Cutting a benzenoid C₂₈H₁₆ dianion of seven rings into fragments: lower bounds in the Hubbard model

The neutral parent is C₂₈H₁₆, with the SMILES c1ccc2c(c1)cc1cccc3c1c2c1cccc2cc4ccccc4c3c21. Its 28 carbons, numbered in that order, have one π orbital each, and the 34 bonds are 1–2–3–4–5–6, 7–8–…–28, 1–6, 4–14, 5–7, 8–13, 12–27, 15–28, 19–28 and 21–26. The Hamiltonian is H = −t Σ hᵢⱼ + U Σ nᵢ↑nᵢ↓, where hᵢⱼ = Σσ (c†ᵢσ cⱼσ + h.c.) hops along a bond. Here t = 1 and U = 4, so energies are in units of t.

We bound E₀, the lowest energy of this finite lattice model with 30 π electrons, using interacting pieces of at most six atoms.

Bounds are rounded outwards (lower ones down, upper ones up). Gaps and percentages come from the printed numbers.

From above, the best determinant found, with Sᶻ = 1, gives −9.320 and a matrix-product state of bond dimension 300 gives E₀ ≤ −13.461, with a hopping energy of −32.8. For a lower bound, put xᵢ = nᵢ − 1 and qᵢ = xᵢ²/2. Since Σxᵢ = 2, the on-site terms equal 4Σqᵢ + 4, and any multiple μ(Σxᵢ − 2) can be subtracted. If H is cut into pieces, E₀ is at least the sum of their lowest eigenvalues, each taken over all electron numbers N and spins S (Anderson's bound).

Start with the bonds. Each term is shared equally among those of the 34 pieces that contain it. Here μ = 2.4, which leaves a constant of 8.8. Like pieces share a row.

piece | how many | N, S | energy ≥
−h₁₂ + 2(q₁ + q₂) − 1.2(x₁ + x₂) | 10 | 2, 0 | −1.237
−h₃₄ + 2q₃ + (4/3)q₄ − 1.2x₃ − 0.8x₄ | 12 | 2, 0 | −1.350
−h₄₅ + (4/3)(q₄ + q₅) − 0.8(x₄ + x₅) | 12 | 2, 0 | −1.442

So E₀ ≥ 8.8 − 10×1.237 − 12×1.350 − 12×1.442 = −37.074. The pieces' ground states disagree: ⟨q₃⟩ is 0.138 in {2, 3} but 0.158 in {3, 4} (the symmetry-averaged trial state has 0.122). Moving a little of a term to the piece where it contributes the higher energy raises the sum.

The next table tunes the shares, then adds a free-electron piece that spans the whole graph (its minimum is −Σ|one-electron levels|), and then lets overlapping pieces trade terms Sᵢ·Sⱼ, xᵢxⱼ and longer hops that cancel in the sum. Each entry has its own tuned μ.

pieces | how many | atoms in each | equal | tuned | free piece | trades | gap/hopping energy | seconds
bonds | 34 | 2 | −36.93 | −36.71 | −26.07 | −26.07 | 38% | 3.5
stars (an atom and its neighbours) | 28 | 3–4 | −20.60 | −18.38 | −18.38 | −18.15 | 14% | 6.1
connected triples | 52 | 3 | −23.96 | −22.59 | −21.19 | −20.42 | 21% | 13
hexagons | 7 | 6 | −18.33 | −18.24 | −17.70 | −17.42 | 12% | 16
connected sets of four | 94 | 4 | −23.50 | −17.74 | −17.74 | −17.25 | 12% | 99
bonds with all their neighbours | 34 | 4–6 | −20.13 | −17.03 | −17.03 | −16.29 | 8.6% | 80

For the bonds with all their neighbours, the three steps remove 46%, 0% and 11% of the equal shares' gap. The connected sets of four end above the hexagons, although the latter have up to six atoms.

Here is a whole certificate on the hexagons, with the shares from the column “free piece” rounded. Here μ = 1.3, which leaves a constant of 6.6. Copies are images under the twofold symmetry of H. A piece's slack is its mean in the symmetry-averaged trial state less its bound.

piece | copies | N, S | energy ≥ | slack
−(h₁₂ + h₁₆ + h₂₃) − 0.9(h₃₄ + h₅₆) − 0.6h₄₅ + 4(q₁ + q₂ + q₃ + q₆) + 2.6q₄ + 2.2q₅ − 1.3(x₁ + x₂ + x₃ + x₆) − 0.9x₄ − 0.8x₅ | 2 | 7, 1/2 | −3.483 | 0.332
−0.3(h₄₅ + h₈,₁₃ + h₁₃,₁₄) − 0.4h₄,₁₄ − 0.9(h₅₇ + h₇₈) + 1.4q₄ + 1.8(q₅ + q₈) + 4q₇ + 1.2q₁₃ + 2.1q₁₄ − 0.4(x₄ + x₁₃) − 0.5(x₅ + x₈) − 1.3x₇ − 0.7x₁₄ | 2 | 7, 1/2 | −2.081 | 0.638
−0.9h₈₉ − 0.6h₈,₁₃ − (h₉,₁₀ + h₁₀,₁₁) − 0.8h₁₁,₁₂ − 0.5h₁₂,₁₃ + 2.2q₈ + 4(q₉ + q₁₀ + q₁₁) + 2.7q₁₂ + 1.9q₁₃ − 0.8(x₈ + x₁₂) − 1.3(x₉ + x₁₀ + x₁₁) − 0.6x₁₃ | 2 | 7, 1/2 | −3.057 | 0.418
−0.3(h₁₂,₁₃ + h₁₃,₁₄ + h₁₅,₂₈ + h₂₇,₂₈) − 0.4(h₁₂,₂₇ + h₁₄,₁₅) + 1.3(q₁₂ + q₁₅) + 0.9(q₁₃ + q₂₈) + 1.9(q₁₄ + q₂₇) − 0.4(x₁₂ + x₁₅) − 0.3(x₁₃ + x₂₈) − 0.5(x₁₄ + x₂₇) | 1 | 6, 0 | −1.222 | 0.460
−0.1(h₃₄ + h₄₅ + h₅₆ + h₅₇ + h₇₈ + h₈₉ + h₈,₁₃ + h₁₈,₁₉ + h₁₉,₂₀ + h₁₉,₂₈ + h₂₀,₂₁ + h₂₁,₂₂ + h₂₁,₂₆ + h₂₅,₂₆) − 0.6(h₄,₁₄ + h₁₂,₂₇ + h₁₄,₁₅ + h₂₆,₂₇) − 0.2(h₁₁,₁₂ + h₁₂,₁₃ + h₁₅,₁₆ + h₁₅,₂₈) − 0.4(h₁₃,₁₄ + h₂₇,₂₈) − 0.1(x₁₂ + x₁₄ + x₁₅ + x₂₇) | 1 | free | −6.101 | 1.267

So E₀ ≥ 6.6 − 2×3.483 − 2×2.081 − 2×3.057 − 1.222 − 6.101 = −17.965. The slacks of all copies add up to 4.503, which is this certificate's gap up to rounding, and 28% of that lies in the piece on {4, 5, 7, 8, 13, 14} and its image. The best entry in the table of all the cuts gives −16.29 ≤ E₀ ≤ −13.461.